A semiclassical series with a proved remainder for a deep well in hyperbolic space

(a) A particle in two-dimensional hyperbolic space of curvature −1 has H = −∇² + V with V = g²F² and F = (cosh²r + 4 sech²r) tanh r (ħ²/2m = 1), where r is the distance from a fixed point. E₀ is its lowest energy. Enclose E₀ for every g > 0.
(b) As in (a), with F = (cosh²r + 2 sech²r) tanh r.
(c) As in (a), with F = (cosh²r + sech²r) tanh r.

Bounds are rounded outwards (lower ones down, upper ones up). Percentage gaps come from the rounded numbers as printed.

(a) The ground state has no node, so work among radial states. Here ∇²ψ = ψ″ + ψ′ coth r, with weight sinh r. Put y = sech²r ∈ (0, 1], so that y′ = −2y tanh r, tanh²r = 1 − y.

If exp(−∫W) decays, E₀ lies between the extremes of the local energy U = V + div W − W², where div W = W′ + W coth r. With W = gF + W₁, U = g(div F − 2FW₁) + A, where A = div W₁ − W₁². F grows while the corrections stay bounded, so the decay is assured.

Here div F = 3/y − 1 − 4y + 12y², which is 10 where F = 0. W₁ = −((−3 + 8y + 12y²)/(2(1 + 4y²))) tanh r makes the bracket equal to that everywhere, and A = (−3 + 79y + 104y² − 584y³ + 16y⁴ + 48y⁵)/(4(1 + 4y²)²). Now
  (1 + 4y²)²(A + 17/5) = 53/20 + 79y/4 + 266y²/5 − 146y³ + 292y⁴/5 + 12y⁵ = (1 − y)[y(1 − y)(34/5 + 412y/5 + 12y²) + 78y/5 + 53/20] ≥ 0
  (1 + 4y²)²(3 − A) = 15/4 − 79y/4 − 2y² + 146y³ + 44y⁴ − 12y⁵ = (y − 1/4)²[y²(38 − 12y) + 663y/4 + 93/2] + 32(y − 1/8)² + 11/32 + 73y/64 ≥ 0
so 10g − 17/5 ≤ E₀ ≤ 10g + 3.

At three couplings, the last bounds on E₀ and their gap as a share of the energy itself are
g | lower | upper | numerical (uncertified) | gap
1 | 6.60 | 13.00 | 7.69 | 83%
4 | 36.6 | 43.0 | 36.7 | 17%
16 | 156.6 | 163.0 | 156.6 | 4.1%

(b) Here div F = 3/y − 1 − 2y + 6y², which is 6 where F = 0. W₁ = −((−3 + 4y + 6y²)/(2(1 + 2y²))) tanh r makes the bracket equal to that everywhere, and A = (−3 + 47y + 68y² − 212y³ + 4y⁴ + 12y⁵)/(4(1 + 2y²)²). Now
  (1 + 2y²)²(A + 7/3) = 19/12 + 47y/4 + 79y²/3 − 53y³ + 31y⁴/3 + 3y⁵ = (1 − y)[y²(1 − y)(49/3 + 3y) + 70y²/3 + 40y/3 + 19/12] ≥ 0
  (1 + 2y²)²(9/4 − A) = 3 − 47y/4 − 8y² + 53y³ + 8y⁴ − 3y⁵ = (y − 1/3)²[y²(6 − 3y) + 172y/3 + 230/9] + 4(y − 1/6)² + 4/81 + y/4 ≥ 0
so 6g − 7/3 ≤ E₀ ≤ 6g + 9/4.

At three couplings, the last bounds on E₀ and their gap as a share of the energy itself are
g | lower | upper | numerical (uncertified) | gap
2 | 9.6 | 14.3 | 10.7 | 44%
8 | 45.6 | 50.3 | 45.9 | 10%
32 | 189.6 | 194.3 | 189.7 | 2.5%

(c) Here div F = 3/y − 1 − y + 3y², which is 4 where F = 0. W₁ = −((−3 + 2y + 3y²)/(2(1 + y²))) tanh r makes the bracket equal to that everywhere, and A = (−3 + 31y + 38y² − 86y³ + y⁴ + 3y⁵)/(4(1 + y²)²). Now
  (1 + y²)²(A + 1) = 1/4 + 31y/4 + 23y²/2 − 43y³/2 + 5y⁴/4 + 3y⁵/4 = (1 − y)[y²(1 − y)(11/4 + 3y/4) + 67y²/4 + 8y + 1/4] ≥ 0
  (1 + y²)²(31/16 − A) = 43/16 − 31y/4 − 45y²/8 + 43y³/2 + 27y⁴/16 − 3y⁵/4 = (y − 1/2)²[y²(15/16 − 3y/4) + 181y/8 + 103/144] + (9245/576)(y − 17/43)² ≥ 0
so 4g − 1 ≤ E₀ ≤ 4g + 31/16.

At three couplings, the last bounds on E₀ and their gap as a share of the energy itself are
g | lower | upper | numerical (uncertified) | gap
2 | 7.00 | 9.94 | 8.20 | 36%
8 | 31.00 | 33.94 | 31.39 | 9.4%
32 | 127.00 | 129.94 | 127.10 | 2.3%